Seven quantum particles joined as a network of 7 bonds: bounds from springs

Seven distinguishable particles of mass 1 move in the two-dimensional continuum at zero total momentum. They are bonded along 12, 13, 15, 16, 25, 34, 67, and H = Σpᵢ²/2mᵢ + Σ_bonds v(r), with ħ = 1. Bound the ground-state energy E for v = √r and v = r³.

Bounds are rounded outwards (lower ones down, upper ones up), and the constants in their formulas in the safe direction. Percentages come from the printed numbers.

If the kinetic energy is at least Σap², with each p conjugate to its bond, then E is at least the sum of the lowest levels e(a) of ap² + v. The naive split divides each particle's 1/2m equally among its bonds. Any springs kr²/2 on the bonds give a split that wastes nothing: if their ground state has ⟨r²⟩ = D on a bond, then a = kD²/2 and p = Σₗ⟨rₗ·r⟩pₗ/⟨r²⟩ (optimized Hall–Post). In the tables D, a and e are rounded down in turn, and sums count each bond of a row. For k = 1 the normal modes' z = ω² solve (z − 3)(z² − 3z + 1)(z³ − 8z² + 16z − 7) = 0, and are 0.382, 0.609, 2.23, 2.62, 3, 5.16, so Σω = ΣD ≈ 8.51.
bonds | naive a | D | a
12, 15 | 1/8 + 1/4 = 3/8 | 1.092941 | 0.597260
13, 16 | 1/8 + 1/4 = 3/8 | 1.232335 | 0.759324
25 | 1/4 + 1/4 = 1/2 | 1.154700 | 0.666666
34, 67 | 1/4 + 1/2 = 3/4 | 1.353930 | 0.916563

For v = √r, scaling gives e(a) ≥ 1.51575 a^(1/5). The best springs obey k ∝ 1/D^(3/4), solved by iteration (0.06 s) and rounded.
bond | naive e | e at k = 1 | tuned k | D | a | e
12 (×2) | 1.245 | 1.36728 | 1 | 1.10229 | 0.60752 | 1.37195
13 (×2) | 1.245 | 1.43454 | 0.88 | 1.31353 | 0.75915 | 1.43447
25 | 1.319 | 1.39768 | 0.95 | 1.17444 | 0.65517 | 1.39283
34 (×2) | 1.431 | 1.48956 | 0.78 | 1.52786 | 0.91039 | 1.48755
Summing over bonds gives E ≥ 9.161 (naive), 9.98044 (k = 1) and 9.98077 (tuned k). Parabolas α + 0.294 kr²/2 that touch v lie above it, so envelope theory gives Σα + Σω ≤ 6.515 + 8.016 × √0.294, and E ≤ 10.862. A Gaussian with variances sD has ⟨H⟩ ≤ 2.0039/s + 8.0358 s^(1/4), so E ≤ 10.040 at s = 0.998. Write it as exp(−ρ²/4s). Any function of this hyperradius ρ sees at most −0.66797∇² + 4.3864 √ρ in 12 dimensions, the operator that reproduces those terms, so E ≤ 10.027.
Thus 9.98077 ≤ E ≤ 10.027. Relative to the best upper bound, the three splits fall short by 8.6%, 0.46% and 0.46%, and the envelope misses by 8.3%. Tuning the springs closes under 1% of the gap left at k = 1.

For v = r³, scaling gives e(a) ≥ 2.18746 a^(3/5). The best springs obey k ∝ √D, solved by iteration (0.06 s) and rounded.
bond | naive e | e at k = 1 | tuned k | D | a | e
12 (×2) | 1.214 | 1.60560 | 0.92 | 1.135732 | 0.593348 | 1.59928
13 (×2) | 1.214 | 1.85437 | 0.96 | 1.257736 | 0.759311 | 1.85435
25 | 1.443 | 1.71508 | 0.94 | 1.195228 | 0.671427 | 1.72242
34 (×2) | 1.840 | 2.07604 | 1 | 1.355425 | 0.918588 | 2.07879
Summing over bonds gives E ≥ 9.979 (naive), 12.78710 (k = 1) and 12.78726 (tuned k). Parabolas α + 2.72 kr²/2 that touch v lie below it, so envelope theory gives Σα + Σω ≥ −2.295 + 8.338 × √2.72, and E ≥ 11.456. A Gaussian with variances sD has ⟨H⟩ ≤ 2.0848/s + 36.489 s^(3/2), so E ≤ 12.841 at s = 0.271. Functions of its hyperradius see at most −0.69494∇² + 0.82731 ρ³ in 12 dimensions, so E ≤ 12.826.
Thus 12.78726 ≤ E ≤ 12.826. Relative to the best upper bound, the three splits fall short by 22%, 0.30% and 0.30%, and the envelope misses by 11%. Tuning the springs closes under 1% of the gap left at k = 1.